Sturmian bounds for H₅⁴⁺ as a piece of the triangular lattice

Nuclei 1–5, each of charge 1, are fixed in the xy plane at (0,1), (1,0), (3,0), (4,1) and (6,1), with x in units of 0.75 and y in units of 0.75√3. An electron in ℝ³, at distances r₁, …, r₅ from them, has H = −½Δ − 1/r₁ − … − 1/r₅ in atomic units. We enclose its ground energy E.

Bounds are rounded outwards (lower ones down, upper ones up), and the ratios Mv/v up for E's lower bound and down for its upper one. Gaps and percentages of −E come from the printed bounds.

The point group is Cs, and no two sites are equivalent. The table gives the distances Rᵢⱼ, the potential of the other charges Zⱼ, and ⟨H⟩ (rounded up) in each nucleus's own 1s orbital. Distances, overlaps and matrices are shown rounded, but used unrounded.
site | to 1 | to 2 | to 3 | to 4 | to 5 | Σ Zⱼ/Rᵢⱼ | 1s energy
1 | 0 | 1.5 | 2.60 | 3 | 4.5 | 1.61 | −2.01
2 | 1.5 | 0 | 1.5 | 2.60 | 3.97 | 1.97 | −2.29
3 | 2.60 | 1.5 | 0 | 1.5 | 2.60 | 2.10 | −2.42
4 | 3 | 2.60 | 1.5 | 0 | 1.5 | 2.05 | −2.37
5 | 4.5 | 3.97 | 2.60 | 1.5 | 0 | 1.53 | −1.93
Site 3 gives E ≤ −2.42, and merging all 5 units of charge gives E ≥ −12.5.

In the inner product of −½Δ + k²/2, k/rᵢ = Σₙ Pᵢₙ/n, where Pᵢₙ projects on the n² Sturmians of shell n about site i (hydrogen orbitals, all with exponent k). So H ≥ −k²/2 exactly when K = Σ ZᵢPᵢₙ/n is at most k (Birman–Schwinger). Past shell N, replacing 1/n by 1/(N+1) raises K and gives a lower bound on E, while replacing it by 0 gives an upper bound. As Σₙ Pᵢₙ = 1, either leaves a finite matrix.

For N = 1, K ≤ 2.5 + ½Σ ZᵢPᵢ₁, and that sum's nonzero eigenvalues are those of Mᵢⱼ = S(Rᵢⱼ)Zⱼ, with the overlap S(R) = (1+kR)e^(−kR). For a positive v, the top one lies between the least and greatest (Mv)ᵢ/vᵢ (Collatz–Wielandt). At k = 3.1, S(1.5) = 0.054, S(2.60) = 0.0029, S(3) = 0.00094 and the rest are under 0.0005. Here are M and a v:
M | 1 | 2 | 3 | 4 | 5 | v | Mv/v
1 | 1 | 0.054 | 0.003 | 0.001 | <0.001 | 1 | 1.058
2 | 0.054 | 1 | 0.054 | 0.003 | <0.001 | 1 | 1.111
3 | 0.003 | 0.054 | 1 | 0.054 | 0.003 | 1 | 1.114
4 | 0.001 | 0.003 | 0.054 | 1 | 0.054 | 1 | 1.112
5 | <0.001 | <0.001 | 0.003 | 0.054 | 1 | 1 | 1.057
So K ≤ 2.5 + 1.114/2 ≤ 3.1, and E ≥ −4.805.
For the upper bound, K ≥ Σ ZᵢPᵢ₁. At k = 1.6, S(1.5) = 0.308, S(2.60) = 0.081, S(3) = 0.048, S(3.97) = 0.013 and S(4.5) = 0.0061. Here are M and a v:
M | 1 | 2 | 3 | 4 | 5 | v | Mv/v
1 | 1 | 0.308 | 0.081 | 0.048 | 0.006 | 2 | 1.661
2 | 0.308 | 1 | 0.308 | 0.081 | 0.013 | 3 | 1.603
3 | 0.081 | 0.308 | 1 | 0.308 | 0.081 | 3 | 1.724
4 | 0.048 | 0.081 | 0.308 | 1 | 0.308 | 3 | 1.626
5 | 0.006 | 0.013 | 0.081 | 0.308 | 1 | 2 | 1.609
So K reaches 1.603 ≥ 1.6, and E ≤ −1.28.

More shells, with k tuned, give these bounds in interval arithmetic. Only functions invariant under Cs are needed, as the ground state is positive.
N | functions | tail 5/(N+1) | lower | upper | gap/(−E) | time
1 | 5 | 5/2 | −4.66 | −1.32 | 123% | 20 ms
2 | 20 | 5/3 | −3.21 | −1.88 | 49% | 20 ms
3 | 50 | 5/4 | −2.86 | −2.31 | 20% | 20 ms
4 | 100 | 1 | −2.77 | −2.54 | 8.5% | 20 ms
6 | 280 | 5/7 | −2.731 | −2.686 | 1.7% | 60 ms
8 | 600 | 5/9 | −2.724 | −2.705 | 0.70% | 0.2 s
12 | 1820 | 5/13 | −2.7191 | −2.7137 | 0.20% | 3.1 s
From N = 8 to 12 the gap falls like N^−3.1. The upper bound passes site 3's −2.42 by N = 4. An uncertified Ritz calculation in 251 Gaussians gives −2.7171.

A cut only misprices the weight beyond it. Here, uncertified, are the N = 12 trial state's weights ⟨Pᵢₙ⟩ in percent, the Gaussians' ⟨1/rᵢ⟩ = −∂E/∂Zᵢ, and the same derivative of the N = 2 lower bound.
site | n=1 | 2 | 3 | 4 | 5 | 6 | n>6 | ⟨1/rᵢ⟩ | at N=2
1 | 5.2 | 14.1 | 26.5 | 26.9 | 15.5 | 5.6 | 6.2 | 0.487 | 0.823
2 | 22.2 | 28.2 | 25.3 | 14.4 | 5.3 | 1.8 | 2.8 | 0.750 | 1.11
3 | 42.2 | 35.1 | 15.6 | 4.6 | 1.1 | 0.4 | 1.0 | 0.996 | 1.25
4 | 27.8 | 29.4 | 24.3 | 11.8 | 3.4 | 1.2 | 2.1 | 0.818 | 1.10
5 | 3.6 | 11.0 | 23.1 | 26.1 | 17.9 | 8.9 | 9.4 | 0.440 | 0.792
So ⟨−½Δ⟩ ≈ −2.717 + 0.487 + 0.750 + 0.996 + 0.818 + 0.440 ≈ 0.77. Cutting only some sites from 8 shells to 2 drops the lower bound from −2.724 to −2.880 for {5} (5.7% of −E), −2.850 for {1} (4.6%), −2.783 for {2} (2.2%), −2.768 for {4} (1.6%) and −2.740 for {3} (0.59%).

Changing the charge of {4}, at N = 8:
charge | E
0.25 | [−2.257, −2.237]
0.5 | [−2.390, −2.371]
0.75 | [−2.541, −2.523]
1 | [−2.724, −2.705]
1.25 | [−2.960, −2.936]
1.5 | [−3.272, −3.231]
E is concave in it, with slope −⟨1/r₄⟩. So the chords from 1 to 0.75 and 1.25 prove 0.65 ≤ ⟨1/r₄⟩ ≤ 1.02.